Quantum free energy of scalar vibrations on the square lattice with two types of bond at T = 1/2

The infinite square lattice has a site at each integer (r₁,r₂). Sites that differ by (1,0) share a bond of type 1, and those that differ by (0,1) share a bond of type 2. Each site has one displacement u, with mass 1 and a pinning energy (1/2)u². Bonds have energy ½κ(u − u′)², with κ = 2 on type 1 and 1 on type 2. With ħ and Boltzmann's constant 1, bound W, the excess of the quantum over the classical free energy per mode.

Bounds are rounded outwards (lower ones down, upper ones up), and the gaps between them come from the printed numbers.

W is the mean of g = T ln(sinh y/y), y = √x, over the eigenvalues x = ω² of D, the matrix of force constants. As a sum of T ln(1 + x/ν²) over Matsubara frequencies ν, g(x) has derivatives of alternating sign. The largest absolute row sum of D is 13, so x ≤ 13, and pinning gives x ≥ 1.

Summing the squares in a row of Dᵏ gives the diagonal of D²ᵏ.
D²: 7² + 2×2² + 2×1² = 59; D⁴: 59² + 2×28² + 2×14² + 6×4² + 2×1² = 5539; D⁶: 553² + 2×330² + 2×174² + 6×84² + 2×21² + 4×12² + 2×8² + 4×6² + 2×1² = 628229; D⁸: 5539² + 2×3752² + 2×2128² + 4×1296² + 2×1288² + 2×346² + 4×336² + 2×224² + 4×168² + 4×32² + 2×28² + 4×24² + 2×16² + 4×8² + 2×1² = 78841651.

For k = 0, 1, …, the moments mₖ = ⟨xᵏ⟩ begin 1, 7, 59, 553, 5539, 58037, 628229, 6970103. The means of (13 − x)xᵏ begin 6, 32, 214, 1650, 13970, 126252. Those of (x − 1)xᵏ begin 6, 52, 494, 4986, 52498, 570192, and with both factors 26, 182, 1436, 12320.

A Gauss, Radau or Lobatto rule replaces the spectrum by a few weighted nodes with the same moments up to order K, fixing none, one or both ends of x's range as nodes. The others are the roots of a polynomial that is orthogonal under the weight which vanishes at those ends. The rule integrates a Hermite interpolant of g, whose remainder has one sign, so rules with a node at 1 give lower bounds and the others upper bounds.
K = 1: Lobatto gives (1/2) g(1) + (1/2) g(13) ≈ 0.040 + 0.407, so W ≥ 0.447.
   Gauss gives g(7), so W ≤ 0.488.
K = 2: Radau gives (5/23) g(1) + (18/23) g(26/3) ≈ 0.0175 + 0.4571, so W ≥ 0.4746.
   Radau gives (18/23) g(16/3) + (5/23) g(13) ≈ 0.3011 + 0.1771, so W ≤ 0.4782.
K = 3: Lobatto gives (5/36) g(1) + (13/18) g(7) + (5/36) g(13) ≈ 0.011211 + 0.351940 + 0.113138, so W ≥ 0.47628.
   Gauss, from the roots of x² − 14x + 39, gives 0.5000 g(7 − √10) + 0.5000 g(7 + √10) ≈ 0.14334 + 0.33341, so W ≤ 0.47675.
K = 4: Radau, from the roots of 65x² − 1057x + 3809, gives (245/2817) g(1) + 0.54968 g(5.3904) + 0.36335147 g(10.871099) ≈ 0.0070203 + 0.2134395 + 0.2560837, so W ≥ 0.476543.
   Radau, from the roots of 65x² − 763x + 1751, gives 0.36335147 g(3.1289008) + 0.5496766 g(8.609561) + (245/2817) g(13) ≈ 0.0864543 + 0.3193044 + 0.0708470, so W ≤ 0.476606.
K = 5: Lobatto, from the roots of 13x² − 182x + 556, gives (49/774) g(1) + 0.436693 g((91 − 9√13)/13) + 0.4366925 g((91 + 9√13)/13) + (49/774) g(13) ≈ 0.005110 + 0.144582 + 0.275309 + 0.051570, so W ≥ 0.476571.
   Gauss, from the roots of 5x³ − 105x² + 636x − 1022, gives 0.252525 g((35 − 3√55)/5) + (49/99) g(7) + 0.25252525 g((35 + 3√55)/5) ≈ 0.0497267 + 0.2411894 + 0.1856644, so W ≤ 0.476581.

Gaps are relative to the last row's midpoint, W ≈ 0.477.
K | W ≥ | W ≤ | gap/W
6 | 0.4765756 | 0.4765771 | 0.00031%
7 | 0.47657626 | 0.47657650 | 5.0×10⁻⁵%
These rules and 20 exact moments took 0.03 s. The Wigner–Kirkwood series begins 7/12 − 59/360 + 79/810 − 5539/75600 ≈ 0.4437. At K = 6, knowing only x ≤ 26 gives W ≤ 0.4765785, and having no ceiling W ≤ 0.4765806, which multiply the gap by 1.9 and 3.3. A floor of 0 in place of 1 gives W ≥ 0.4765749, which multiplies it by 1.5.

The derivatives of √x and ln x alternate too, so the K = 7 rules put the zero-point energy per mode at 1.28280 ≤ ⟨ω⟩/2 ≤ 1.28312. Applied to T ln(2 sinh y), which includes the classical T ln(ω/T), they give the whole free energy per mode, 1.27530 ≤ f ≤ 1.27602.